Cluster expansion of a lattice gas on the square-kagome lattice: how to share the energy among clusters

The infinite square-kagome lattice has sites (−1,−1), (1,−1), (−1,1), (1,1) of type A and (3,0), (0,3) of type B, repeated with periods (6,0) and (0,6), with metric R² = x² + y². Each site has an occupation n = 0 or 1, and H = Σ V nᵢnⱼ + Σ W nᵢnⱼnₖ + Σ Y nᵢnⱼnₖnₗ − Σ μ nᵢ, counting each pair once, with couplings labelled by symmetry class. W acts on every image of the triangle (1,−1), (3,0), (1,1) (2/3 per site). Y acts on every image of the square (−1,−1), (1,−1), (−1,1), (1,1) (1/6 per site).

class | R² | example | pairs per site
1 | 4 | (−1,1) to (1,1), A–A | 2/3
2 | 5 | (1,1) to (3,0), A–B | 4/3
4 | 16 | (1,1) to (5,1), A–A | 2/3

Bound the ground-state energy per site, E₀, for (V₁, V₂, V₄, W, Y, μ) = (3, 3, 1, −1, −1, 9), (3, 2, 1, 1, 1, 3) and (6, 5, −1, −2, −1, 6).

With spatial averages θ = ⟨n⟩, P = ⟨nᵢnⱼ⟩, T = ⟨nᵢnⱼnₖ⟩ and U = ⟨nᵢnⱼnₖnₗ⟩, the energy per site is E = (2/3)V₁P₁ + (4/3)V₂P₂ + (2/3)V₄P₄ + (2/3)WT + (1/6)YU − (2/3)μθ_A − (1/3)μθ_B. If a cluster's energy ε averages to E over its symmetry images, then E₀ ≥ min ε. Equal shares divide each coefficient by the number of such terms in the cluster. Optimized shares, from a linear program, move weight between terms that are congruent under the lattice's symmetries. Consistent marginals also allow differences of congruent products that are not in H, which average to zero too. Every bound is checked exactly on all states. The clusters need not be nested, and a site's letter also stands for its value.

sites | cluster | terms in θ_A, θ_B, P₁, P₂, P₄, T, U | states up to symmetry
7 | a (−1,−1), b (1,−1), c (5,−1), d (3,0), e (−1,1), f (1,1), g (5,1) | 6, 1, 5, 4, 2, 2, 1 | 72
9 | a (0,−3), b (−1,−1), c (1,−1), d (5,−1), e (3,0), f (−1,1), g (1,1), k (5,1), l (0,3) | 6, 3, 5, 8, 2, 4, 1 | 272
11 | a (−1,−1), b (1,−1), c (5,−1), d (7,−1), e (−3,0), f (3,0), g (9,0), k (−1,1), l (1,1), m (5,1), o (7,1) | 8, 3, 8, 8, 2, 4, 2 | 576

For (3, 3, 1, −1, −1, 9), take vacancies only where x + y ≡ 1, 2 mod 3 (6-site cell). Its moments (θ_A, θ_B, P₁, P₂, P₄, T, U) are (1/2, 1, 0, 1/2, 0, 0, 0), so E₀ ≤ −4. The table gives a lowest state of each cluster under equal shares, and its lower bounds. Gaps, in brackets, are relative to the ordering energy (a uniformly random configuration’s energy minus this one’s), −281/96 + 4 = 103/96. Consistent marginals gain nothing over optimized shares on these clusters. An entry “same” repeats the bound to its left.

sites | lowest state | equal | optimized
7 | 1001100 | −23/5 (56%) | −4
9 | 110111011 | −131/30 (34%) | −4
11 | 01011011010 | −4 | same

So E₀ = −4. On 7 sites equal shares pick 1001100, which, averaged over the cluster's symmetries, gives ⟨ae⟩ = 1 but ⟨ab⟩ = 0, although these are congruent.

For (3, 2, 1, 1, 1, 3), take particles only where x + y ≡ 1, 2 mod 3 (6-site cell). Its moments are (1/2, 0, 0, 0, 0, 0, 0), so E₀ ≤ −1. Gaps, in brackets, are relative to the ordering energy, −7/96 + 1 = 89/96. Consistent marginals gain nothing over optimized shares on these clusters.

sites | lowest state | equal | optimized
7 | 0001100 | −4/3 (36%) | −1
9 | 001000011 | −1 | same
11 | 00101010100 | −7/6 (18%) | −1

So E₀ = −1. On 7 sites equal shares pick 0001100, which gives ⟨a⟩ = 1/2 but ⟨c⟩ = 0.

For (6, 5, −1, −2, −1, 6), take particles only where x + y ≡ 0 mod 4 (12-site cell). Its moments are (1/2, 0, 0, 0, 1/2, 0, 0), so E₀ ≤ −7/3. Gaps, in brackets, are relative to the ordering energy, −65/96 + 7/3 = 53/32. Consistent marginals gain nothing over optimized shares on these clusters.

sites | lowest state | equal | optimized
7 | 0001100 | −8/3 (20%) | −7/3
9 | 001100001 | −7/3 | same
11 | 01101010110 | −3 (40%) | −7/3

So E₀ = −7/3.

The linear programs for the two largest clusters took 0.1 s on 9 sites and 0.2 s on 11 sites.